Ground-state conditions on ⟨X⟩ for the transverse-field Ising ferromagnet on the pendant-spin lonsdaleite lattice, J = (−1, −1, −1), h = 3.5

Spins 1/2 with Pauli matrices X, Y, Z sit on the infinite lonsdaleite lattice with one extra site hanging from every site. Its 3D cell has eight sites (A1 to A4, B1 to B4), and A2(−1,0,0) is A2 shifted by (−1,0,0) cells. Each cell's twelve bonds form three symmetry classes:
class 1, J₁ = −1: A1–A2, A1–A2(−1,0,0), A1–A2(0,1,0), A3–A4, A3–A4(−1,0,0), A3–A4(0,1,0) (making sheets)
class 2, J₂ = −1: A1–A3, A2–A4(0,0,−1) (making dimers)
class 3, J₃ = −1: A1–B1, A2–B3, A3–B4, A4–B2 (to the pendant sites, making dimers)
H = Σ J ZᵢZⱼ − h Σ Xᵢ counts each bond once, with h = 3.5. Bound x(A), the mean of ⟨X⟩ over the A sites, from both sides, for every periodic state that has the least energy per site, e.

Bounds and ranges are rounded outwards (lower ends down, upper ends up). Widths and percentages come from the printed numbers.

Let z₁, z₂, z₃ be the means of ⟨ZZ⟩ over each class and x(A), x(B) those of ⟨X⟩ over each letter's sites. Then e = −0.75 z₁ − 0.25 z₂ − 0.5 z₃ − 1.75 x(A) − 1.75 x(B). A ground state is stationary, ⟨[H, O]⟩ = 0 for any local O. It is also stable, ⟨P†[H, P]⟩ ≥ 0, as no local operator P can lower its energy (Bratteli–Kishimoto–Robinson). Both conditions are linear in the state, so they survive averaging over symmetries.

Call A1 site 0 and its neighbours A2, A2(−1,0,0), A2(0,1,0), A3, B1 sites 1 to 5. Then
  [H, Z₀]/2i = 3.5 Y₀
  [H, Y₀]/2i = −3.5 Z₀ + X₀Z₁ + X₀Z₂ + X₀Z₃ + X₀Z₄ + X₀Z₅
For P = aZ₀ + ibY₀, stability reads a²(3.5 x(A)) + 2ab(3.5) + b²(3.5 x(A) + 3z₁ + z₂ + z₃) ≥ 0 for all real a and b. So x(A) > 0 and, since |⟨ZZ⟩| ≤ 1, the determinant gives 3.5 x(A)² + 5x(A) ≥ 3.5. That alone proves x(A) ≥ 0.514.
Stationarity of Y₀Z₁, with equivalent strings merged, is
  x(A) + 3.5 ⟨Y₀Y₁⟩ − 3.5 z₁ + 2⟨X₀Z₁Z₂⟩ + ⟨X₀Z₁Z₄⟩ + ⟨X₀Z₁Z₅⟩ = 0.

Any state bounds e from above. These repeat a unit along the given cell vectors, perhaps with commuting or disjoint gates on top, so that interval arithmetic can evaluate them on the infinite lattice.
optimized unit | repeated by | e ≤
eight unentangled spins | (1,0,0) (0,1,0) (0,0,1) | −3.5358
eight spins with 12 commuting gates exp(−iθSᶻSᶻ), one a bond, in local axes | (1,0,0) (0,1,0) (0,0,1) | −3.6018
one 16-site cluster | (1,2,0) (1,0,0) (0,0,1) | −3.5784
one 16-site cluster joined by two 4-site gates | (1,2,0) (1,1,−1) (1,0,0) | −3.5980

The matrix ⟨P†Q⟩ over any list of operators is positive semidefinite in every state. A ground state averaged over symmetries keeps its energy, so entries can be equated under translations and 24 point operations, and many vanish or coincide by spin symmetries and time reversal. Optimizing over the remaining entries, or moments, is a semidefinite program, whose dual certificate is verified in interval arithmetic. Lists are centred on A1 and B1, with 1 included, and reach is the sum of an operator's sites' distances from the centre, in bonds. This positivity uses X, Y, Z to reach 2 (66+18); H's own bond strings to reach 3 (21+5); other Pauli strings on bonds to reach 1 (40+8); products of spins two steps apart to reach 2 (234+36). Stability uses X, Y, Z to reach 1 (18+6); bond strings to reach 1 (45+9). The equations come from those short products O of two listed operators whose commutator needs no new moment. Each row minimizes and maximizes x(A), and also e where no trial energy is assumed.
row | constraints | moments | equations | x(A) | width, of the possible 2 | e | seconds for x(A)
1 | positivity, and e at most the unentangled state's | 1398 | 0 | 0.635 to 0.999 | 18% | ≥ −3.6218 | 4
2 | positivity, and e at most the best trial state's | 1398 | 0 | 0.789 to 0.974 | 9.3% | ≥ −3.6218 | 4
3 | positivity and stationarity, with no trial state | 1398 | 78 | −0.952 to 0.952 | 95% | −3.6216 to 3.6216 | 3
4 | row 3, and stability for P on one site | 1398 | 78 | 0.770 to 0.952 | 9.1% | −3.6216 to −3.5057 | 5
5 | row 3, and stability for sums of one-site operators | 1398 | 78 | 0.878 to 0.951 | 3.7% | −3.6216 to −3.6026 | 14
6 | row 5, with bond strings in those sums | 1398 | 78 | 0.895 to 0.951 | 2.8% | −3.6216 to −3.6057 | 12
7 | row 6 without stationarity | 1398 | 0 | 0.876 to 0.952 | 3.8% | −3.6217 to −3.6043 | 7
8 | row 6, and e at most the best trial state's | 1398 | 78 | 0.895 to 0.951 | 2.8% | ≥ −3.6216 | 14
9 | row 8 with longer lists | 3333 | 482 | 0.895 to 0.951* | 2.8% | ≥ −3.6216 | 84

A * marks a valid bound from a solve that stopped short. A row inherits any bound of a row whose constraints it includes, where that is tighter than its own solve gave. Row 9 takes three-spin products to reach 2 (270+0) for positivity and X, Y, Z to reach 3 (177+66) for stability. The trial energy alone (row 2) leaves a window of 0.185, stability and stationarity alone (row 6) leave 0.056, and together (row 8) they leave 0.056. With no wavefunction at all, the conditions prove e ≤ −3.6057, which beats every trial state here.

The rows' certificates aren't printed. Row 3 gives the best lower bound on e, and row 6 the best upper one. So −3.6216 ≤ e ≤ −3.6057, which is 0.0699 to 0.0858 below the unentangled state's −3.5358. Quantum Monte Carlo on 1152 sites at temperature 1/10 gives an uncertified −3.6111 ± 0.0008.
The result is 0.895 ≤ x(A) ≤ 0.951, from row 6. The unentangled state has 0.817, which is ruled out, and the best trial state has 0.956, which is ruled out. Row 8 also bounds other symmetry-averaged means:
mean | proved range
z₁ | 0.138 to 0.245
z₂ | 0.132 to 0.246
z₃ | 0.146 to 0.158
ZZ on A1–B3 (2 steps apart) | 0.029 to 0.060
ZZ on A1–B4 (2 steps apart) | 0.028 to 0.060
ZZ on A1–A3(0,0,−1) (3 steps apart) | −0.075 to 0.209

At other fields, row 6 needs no trial state to give:
h | x(A) | e | width of e's range, relative to its lower end
0.5 | 0.103 to 0.540 | −1.5720 to −0.8223 | 48%
1.5 | 0.344 to 0.818 | −2.0309 to −1.7049 | 16%
2.5 | 0.622 to 0.911 | −2.7358 to −2.6401 | 3.5%
4.5 | 0.961 to 0.970 | −4.5876 to −4.5835 | 0.089%
5.5 | 0.976 to 0.980 | −5.5701 to −5.5684 | 0.031%
7.5 | 0.988 to 0.989 | −7.5507 to −7.5501 | 0.0079%